Gap at charge neutrality of a Dirac cone in a rectangular superlattice with plane group p2gg

In the infinite plane, H = σ·p + U + mσz with p = −i∇ and

U = −C₁
m = 0.3 + 0.8 C₂
C₁ = cos x cos y
C₂ = sin 2x sin y

The coordinates are the phases of the reciprocal basis vectors b₁ and b₂, the second anticlockwise of the first, and energies are in units of ħ|b₁| times the cone's velocity. Reciprocal vectors G = (h, j) have integer entries, and |G|² = h² + 2j². Number the bands in order as …, −1, 1, …, continuing from the bare cones. Bound Δ = min E₁(k) − max E₋₁(k).

Bounds, including those on ‖W‖ and |k| below, are rounded outwards (lower ones down, upper ones up). Percentages and bounds on Δ come from the printed numbers.

Subdivision bounds the two entries of W = U + mσz: −0.82 ≤ 0.3 − C₁ + 0.8 C₂ ≤ 1.42 and −1.42 ≤ −0.3 − C₁ − 0.8 C₂ ≤ 0.82. So ‖W‖ ≤ 1.42.

H has no lowest level, so a truncated matrix A gives no bound by itself. In the window |E| < 0.85, and for |k| ≤ 0.867, an omitted wave keeps a margin d = |G| − 0.867 − 1.42 − 0.85. If every d is positive, the omitted block of H − E has an inverse between ±1/d, even while W is being switched on. So by the Schur complement, with N states kept, bands −1 and 1 lie between levels N/2 and N/2 + 1 of A − R and the same levels of A + R, where R = Σ W|p⟩⟨p|W/d over the omitted states. A bound counts only if it falls inside the window. Where a coarse search puts the edges:

states | least d | E₋₁ at Γ, in A | certified | E₁ at Γ, in A | certified
22 | (√6 − 0.867) − 2.27 ≈ −0.69 | −0.2526 | no bound | 0.2526 | no bound
46 | (√11 − 0.867) − 2.27 ≈ 0.18 | −0.2381 | [−0.266, −0.198] | 0.2381 | [0.198, 0.266]
94 | (√22 − 0.867) − 2.27 ≈ 1.55 | −0.2372 | [−0.2380, −0.2365] | 0.2372 | [0.2365, 0.2380]
170 | (√38 − 0.867) − 2.27 ≈ 3.03 | −0.23730 | [−0.23732, −0.23729] | 0.23730 | [0.23729, 0.23732]

In A, E₋₁ is too low with 22 or 46 states and too high with 94 states, and E₁ is too low with 94 states and too high with 22 or 46 states. The lattice's symmetries, with the spin turned to match and time reversed for each reflection, leave 1/4 of the zone, a quadrilateral with corners Γ = (0, 0), X = (1/2, 0), Y = (0, 1/2) and S = (1/2, 1/2).

k | bare cones | E₋₁ | E₁
Γ | 0, 0 | [−0.238, −0.237] | [0.237, 0.238]
X | −0.50, 0.50 | [−0.483, −0.481] | [0.481, 0.483]
Y | −0.71, 0.71 | [−0.660, −0.659] | [0.659, 0.660]
S | −0.87, 0.87 | [−0.736, −0.735] | [0.735, 0.736]

A is affine in k. On a triangle, the top Ritz value of A + R in the centre's states up to band −1 is convex, and so greatest at a corner. Six triangles give E₋₁ ≤ −0.169:

corners | top Ritz value there
Γ, (0, 1/4), (1/4, 1/4) | −0.169, −0.382, −0.426
Γ, (1/4, 0), (1/4, 1/4) | −0.187, −0.290, −0.406
(0, 1/4), Y, (1/4, 1/4) | −0.392, −0.642, −0.421
(1/4, 0), X, (1/4, 1/4) | −0.301, −0.452, −0.390
(1/4, 1/4), Y, S | −0.438, −0.613, −0.700
(1/4, 1/4), X, S | −0.439, −0.378, −0.687

For E₁, add to A − R a large multiple of the projector on the centre's states up to band −1. By its rank, the least eigenvalue is still at most the level that bounds E₁. That is concave, and so least at a corner. Six triangles give E₁ ≥ 0.168:

corners | least eigenvalue there
Γ, (0, 1/4), (1/4, 1/4) | 0.168, 0.382, 0.426
Γ, (1/4, 0), (1/4, 1/4) | 0.187, 0.290, 0.405
(0, 1/4), Y, (1/4, 1/4) | 0.392, 0.642, 0.421
(1/4, 0), X, (1/4, 1/4) | 0.301, 0.452, 0.390
(1/4, 1/4), Y, S | 0.438, 0.612, 0.700
(1/4, 1/4), X, S | 0.438, 0.377, 0.686

Conversely, E₋₁ ≥ −0.23732 at Γ and E₁ ≤ 0.23732 there too, so Δ ≤ 0.47464. The slack is the distance to that, as a share of its size. Now bisect the worst cell repeatedly, each half keeping its parent's bound if that is better.

triangles | max E₋₁ ≤ | min E₁ ≥ | Δ ≥ | slack | time
6 + 6 | −0.169 | 0.168 | 0.337 | 29% | 0.7 s
24 + 24 | −0.23706 | 0.23706 | 0.47412 | 0.11% | 2.7 s

So 0.47412 ≤ Δ ≤ 0.47464. Discarding the cells whose bounds rule them out puts the maximum within 0.023 of Γ and the minimum within 0.023 of Γ, up to symmetry.